Choosing moments to bound the energy of [3]dendralene in the Pariser–Parr–Pople model

The molecule is C₆H₈, with the SMILES C=CC(=C)C=C. Its six carbons, numbered in that order, have one π orbital each, and the five bonds are 1–2–3–4, 5–6 and 3–5. The Hamiltonian is H = −t Σ hᵢⱼ + U Σ nᵢ↑nᵢ↓ + Σ Vᵢⱼ(nᵢ − 1)(nⱼ − 1), where hᵢⱼ = Σσ (c†ᵢσ cⱼσ + h.c.) hops along a bond. Here t = 2.4 eV and U = 11.13 eV. The geometry is idealized as flat, with bonds of 1.4 Å and 120° angles; 1–2–3–5 and 2–3–5–6 are trans. The last sum has each pair of atoms once. At r Å apart, Vᵢⱼ is the Mataga–Nishimoto form U/(1 + Ur/14.4) rounded to 0.01 eV, which at the shortest distances gives 5.35 eV at 1.40 Å, 3.87 eV at 2.425 Å and 3.52 eV at 2.80 Å.

E₀ is the lowest energy of this finite lattice model with six π electrons. Which of 10 families of constraints raise a lower bound on it most?

Bounds are rounded outwards (lower ones down, upper ones up). Unless stated otherwise, gaps and percentages come from the printed numbers.

The Hückel levels are ±4.636, ±2.400 and ±1.242 eV, so six free electrons close a shell below a gap of 2.484 eV, at a total of −16.56 eV. With the interaction, the best determinant found, which breaks spin symmetry with |n↑ − n↓| up to 0.74, gives E₀ ≤ −8.2382 eV, and a Lanczos vector of spin 0 over 400 determinants gives E₀ ≤ −9.7818 eV. Their difference, 1.5436 eV, serves as the correlation energy.

A ground state makes the matrix ⟨A†B⟩ positive semidefinite for A, B in any list of operators, and has ⟨A†(Σnᵢ − 6)⟩ = 0, so the least ⟨H⟩ under these conditions is a lower bound. The first list has 1, cᵢσ, nᵢ, nᵢ↑nᵢ↓, cᵢ↑cᵢ↓, the spins Sᵢ and their adjoints. Averaging over spin rotations, particle–hole conjugation and the symmetry (1↔6, 2↔5) leaves 45 unknown moments, and the bound is −16.5576 eV, which up to rounding is no better than dropping the interaction. No state has the optimal moments found. They make atom 3 empty, single and double with probabilities p₀ = 0.000, p₁ = 1.000 and p₂ = 0.000, for which Cauchy–Schwarz limits √(⟨h₂₃⟩² + ⟨h₃₄⟩² + ⟨h₃₅⟩²) to √(8p₁)(√p₀ + √p₂) = 0.00, yet they have √(0.817² + 1.633² + 0.817²) = 2.00.

At atom 3 the equations of motion are
  [c₃↑, H] = −2.4c₂↑ − 2.4c₄↑ − 2.4c₅↑ + 11.13n₃↓c₃↑ + φc₃↑,
  [n₃↓c₃↑, H] = 11.13n₃↓c₃↑ + φn₃↓c₃↑ − 2.4(n₃↓c₂↑ − S⁻₃c₂↓ + c†₂↓c₃↑c₃↓) − 2.4(n₃↓c₄↑ − S⁻₃c₄↓ + c†₄↓c₃↑c₃↓) − 2.4(n₃↓c₅↑ − S⁻₃c₅↓ + c†₅↓c₃↑c₃↓),
where φ = 5.35(n₂ − 1) + 5.35(n₄ − 1) + 5.35(n₅ − 1) + 3.87(n₁ − 1) + … is the potential of the other atoms.
They suggest some of these 10 candidates, each taken together with adjoints, spin-rotated images and i ↔ j:
- Hubbard operators: nᵢ↓cᵢ↑ on the 6 atoms
- hops: Σσ c†ᵢσ cⱼσ on the 5 bonds
- spin-flip hops: c†ᵢ↑cⱼ↓ on the 5 bonds
- spin-dressed electrons: Sᶻᵢcⱼ↑ + S⁻ᵢcⱼ↓ on the 5 bonds
- charge-dressed electrons: nᵢcⱼ↑ on the 5 bonds
- pair-dressed holes: c†ⱼ↓cᵢ↑cᵢ↓ on the 5 bonds
- assisted hops: Σσ (nᵢ,−σ − ½)c†ᵢσ cⱼσ on the 5 bonds
- distant spin dressings: Sᶻᵢcₖ↑ + S⁻ᵢcₖ↓ on the 5 pairs i, k two bonds apart
- two-site density matrices: ρ ⪰ 0 on the 5 bonds
- stationarity conditions: ⟨[H, A†B]⟩ = 0, true of any eigenstate, for A and B of the form cᵢ↑ or nᵢ↓cᵢ↑

Each round tries every candidate left. The table gives the share of the remaining gap that it closes, and the best is kept. A row ends when its family is kept. Nothing tried in round 6 reaches 2%, so we stop there. Figures for sets whose bounds aren't printed use unrounded values.

candidate | round 1 | round 2 | round 3 | round 4 | round 5 | round 6
Hubbard operators | 82%
hops | 61% | 26% | 1% | 0% | 0% | 0%
spin-flip hops | 21% | 0% | 0% | 3% | 18% | 0%
spin-dressed electrons | 0% | 26% | 73%
charge-dressed electrons | 67% | 59%
pair-dressed holes | 60% | 6% | 51% | 50%
assisted hops | 57% | 3% | <0.1% | 0% | 0% | 0%
distant spin dressings | 0% | 19% | 42% | 36% | 53%
two-site density matrices | 48% | 16% | <0.1% | 0% | 0% | 1%
stationarity conditions | 0% | 0% | 0% | 0% | 0% | 0%

round | added | moments | largest block | seconds for the kept set | E₀ ≥ | gap/correlation energy
1 | Hubbard operators | 56 | 8 | 0.08 | −11.0291 | 81%
2 | charge-dressed electrons | 84 | 14 | 0.09 | −10.2880 | 33%
3 | spin-dressed electrons | 122 | 20 | 0.1 | −9.9189 | 8.9%
4 | pair-dressed holes | 170 | 26 | 0.1 | −9.8503 | 4.4%
5 | distant spin dressings | 230 | 31 | 0.2 | −9.8140 | 2.1%

The spin-dressed electrons work together with the Hubbard operators: they raise the bound by under 0.001 eV in round 1, but by 0.325 eV in round 2. Once the Hubbard operators are in, the gain from charge-dressed electrons falls from 4.569 eV to 0.7411 eV. Leaving one family out of the final set multiplies its gap by 5.3 (Hubbard operators), 25 (charge-dressed electrons), 4.8 (spin-dressed electrons), 2.7 (pair-dressed holes) and 2.1 (distant spin dressings).

Here are some uncertified moments of the optima found, beside the symmetry-averaged trial state's. Spin correlations are left out where the energy needn't fix them yet.

moment | round 1 | round 2 | round 5 | trial state
⟨n₁↑n₁↓⟩ | 0.106 | 0.104 | 0.119 | 0.120
⟨n₂↑n₂↓⟩ | 0.146 | 0.142 | 0.144 | 0.144
⟨n₃↑n₃↓⟩ | 0.171 | 0.162 | 0.162 | 0.163
⟨n₄↑n₄↓⟩ | 0.091 | 0.085 | 0.114 | 0.116
⟨h₁₂⟩ | 1.531 | 1.520 | 1.583 | 1.592
⟨h₂₃⟩ | 0.895 | 0.836 | 0.724 | 0.707
⟨h₃₄⟩ | 1.341 | 1.332 | 1.450 | 1.466
⟨S₁·S₂⟩ | – | – | −0.488 | −0.492
⟨S₂·S₃⟩ | – | – | −0.110 | −0.102
⟨S₃·S₄⟩ | – | – | −0.418 | −0.423

The mean occupations per one-electron orbital, each rounded on its own, are:

level | round 1 | round 2 | round 5 | trial state
−4.636 | 1.970 | 1.952 | 1.922 | 1.921
−2.400 | 1.874 | 1.856 | 1.860 | 1.857
−1.242 | 1.671 | 1.633 | 1.757 | 1.766
1.242 | 0.329 | 0.368 | 0.243 | 0.234
2.400 | 0.126 | 0.144 | 0.140 | 0.143
4.636 | 0.029 | 0.048 | 0.078 | 0.079

With the multipliers checked in interval arithmetic, the families kept give −9.8140 ≤ E₀ ≤ −9.7818 eV. For the plain Hubbard model on the same graph, in units of t, here is the bracket with the first list and Hubbard operators, and the share of it that one more family closes.

model | Hubbard, U = 1t | Hubbard, U = 2t | Hubbard, U = 4t
E₀ ≤ | −5.550 | −4.490 | −3.069
E₀ ≥ | −5.608 | −4.667 | −3.432
hops | 0% | 0% | 0%
spin-flip hops | 0% | 0% | 0%
spin-dressed electrons | 70% | 67% | 64%
charge-dressed electrons | 40% | 30% | 25%
pair-dressed holes | 20% | 15% | 10%
assisted hops | 0% | 0% | 0%
distant spin dressings | 42% | 41% | 35%
two-site density matrices | 0% | 0% | 0%
stationarity conditions | 0% | 0% | 0%